An angle-dependent inverse-square term in three dimensions

(a) In polar coordinates in three dimensions, let K = −∇² + 4r² + V(θ)/r² with V = −(1/4) cos θ (ħ²/2m = 1). Decide whether K is bounded below, and if so enclose its lowest energy E₀.
(b) As in (a), with V = −cos θ.
(c) As in (a), with V = −4 cos θ.

Bounds are rounded outwards (lower ones down, upper ones up). Gaps and percentages come from the rounded numbers as printed.

(a) Let Λ be the lowest level of the angular operator H = L² + V. The radial problem has Λ/r², so by Hardy's inequality K is bounded below if Λ > −1/4, and not if Λ < −1/4. The ground state of H has no node, so work among functions of θ alone. The angular Laplacian is Δψ = ψ″ + ψ′ cot θ, with weight sin θ. With c = cos θ ∈ [−1, 1], V = −c/4.

For real W(θ), integrating ‖ψ′ + Wψ‖² by parts gives H = A†A + U, with A = d/dθ + W and U = V + div W − W², where div W = W′ + W cot θ. As A†A ≥ 0, Λ ≥ inf U, and a number lies under U if the difference can be written with no negative term. With W = (bc + a) sin θ, U = b²c⁴ + 2abc³ + (a² − b² + 3b)c² + (−2ab + 2a − 1/4)c − a² − b, and inf U is largest near a = 0.125 and b = −0.00497. For W = (1/8 − c/240) sin θ,
  div W = −c²/80 + c/4 + 1/240 and W² = −c⁴/57600 + c³/960 − 899c²/57600 − c/960 + 1/64
  U = c⁴/57600 − c³/960 + 179c²/57600 + c/960 − 11/960
  U + 3/250 = (5/9984)(c + 26/25)² + c²(1 − c)(59/57600 − c/57600) + 79c²/49920 ≥ 0
so Λ ≥ −3/250 = −0.012.

Take ψ = 1 + c/8, so that ψ′ = −(1/8) sin θ. Averaging over the normalized measure, ⟨cⁿ⁺²⟩/⟨cⁿ⟩ = (n + 1)/(n + 3) and odd moments vanish, so ⟨c²⟩ = 1/3. Then
  norm = ⟨c²/64 + c/4 + 1⟩ = 1/192 + 1 = 193/192
  kinetic = ⟨−c²/64 + 1/64⟩ = −1/192 + 1/64 = 1/96
  potential = ⟨−c³/256 − c²/16 − c/4⟩ = −1/48
and Λ ≤ (1/96 − 1/48)/(193/192) = −2/193 < −0.01036.

So K is bounded below. Its Friedrichs extension has E₀ = 4(1 + √(Λ + 1/4)), which increases with Λ: E₀ ≥ 4(1 + √(119/500)) = 4 + 2√595/25 > 5.95140 and E₀ ≤ 4(1 + √(185/772)) = 4 + 2√35705/193 < 5.95812.

So 5.95140 ≤ E₀ ≤ 5.95812, a gap of 0.11% of E₀ itself. Numerically (uncertified) E₀ ≈ 5.958051. On the same scale the lower bound misses it by 0.11%, and the upper by 0.0012%.

(b) With c = cos θ ∈ [−1, 1], V = −c.

With W = a sin θ, U = a²c² + (2a − 1)c − a², and inf U is largest near a = 0.431. For W = (5/12) sin θ,
  div W = 5c/6 and W² = 25/144 − 25c²/144
  U = 25c²/144 − c/6 − 25/144
  U + 31/144 = 25c²/144 − c/6 + 1/24 = (1/6)(c − 1/2)² + c²/144 ≥ 0
so Λ ≥ −31/144 > −0.216.

Take ψ = 1 + c/2, so that ψ′ = −(1/2) sin θ. Averaging over the normalized measure, ⟨cⁿ⁺²⟩/⟨cⁿ⟩ = (n + 1)/(n + 3) and odd moments vanish, so ⟨c²⟩ = 1/3. Then
  norm = ⟨c²/4 + c + 1⟩ = 1/12 + 1 = 13/12
  kinetic = ⟨−c²/4 + 1/4⟩ = −1/12 + 1/4 = 1/6
  potential = ⟨−c³/4 − c² − c⟩ = −1/3
and Λ ≤ (1/6 − 1/3)/(13/12) = −2/13 < −0.153.

So K is bounded below. Its Friedrichs extension has E₀ = 4(1 + √(Λ + 1/4)), which increases with Λ: E₀ ≥ 4(1 + √(5/144)) = 4 + √5/3 > 4.745 and E₀ ≤ 4(1 + √(5/52)) = 4 + 2√65/13 < 5.241.

So 4.745 ≤ E₀ ≤ 5.241, a gap of 9.5% of E₀ itself. Numerically (uncertified) E₀ ≈ 5.2155. On the same scale the lower bound misses it by 9.0%, and the upper by 0.49%.

(c) With c = cos θ ∈ [−1, 1], V = −4c.

With W = (bc + a) sin θ, U = b²c⁴ + 2abc³ + (a² − b² + 3b)c² + (−2ab + 2a − 4)c − a² − b, and inf U is largest near a = 1.38 and b = −0.250. For W = (139/100 − 13c/50) sin θ,
  div W = −39c²/50 + 139c/50 + 13/50 and W² = −169c⁴/2500 + 1807c³/2500 − 3729c²/2000 − 1807c/2500 + 19321/10000
  U = 169c⁴/2500 − 1807c³/2500 + 2169c²/2000 − 1243c/2500 − 16721/10000
  U + 7/4 = (c − 1/3)²[(1 − c)(1144/1875 − 169c/2500) + 451/30000] + (1139/135000 − 691c/135000) ≥ 0
so Λ ≥ −7/4 = −1.75.

Take ψ = 1 + 7c/4 + c², so that ψ′ = (−2c − 7/4) sin θ. Averaging over the normalized measure, ⟨cⁿ⁺²⟩/⟨cⁿ⟩ = (n + 1)/(n + 3) and odd moments vanish, so ⟨c²⟩ = 1/3 and ⟨c⁴⟩ = 1/5. Then
  norm = ⟨c⁴ + 7c³/2 + 81c²/16 + 7c/2 + 1⟩ = 1/5 + 27/16 + 1 = 231/80
  kinetic = ⟨−4c⁴ − 7c³ + 15c²/16 + 7c + 49/16⟩ = −4/5 + 5/16 + 49/16 = 103/40
  potential = ⟨−4c⁵ − 14c⁴ − 81c³/4 − 14c² − 4c⟩ = −14/5 − 14/3 = −112/15
and Λ ≤ (103/40 − 112/15)/(231/80) = −1174/693 < −1.694.

So −1.750 ≤ Λ ≤ −1.694, a gap of 3.9% of Λ's distance from the Hardy limit (1.45). Numerically (uncertified) Λ ≈ −1.7049. On the same scale the lower bound misses it by 3.1%, and the upper by 0.75%. As Λ < −1/4, K is unbounded below: shrinking a state sends its energy to −∞.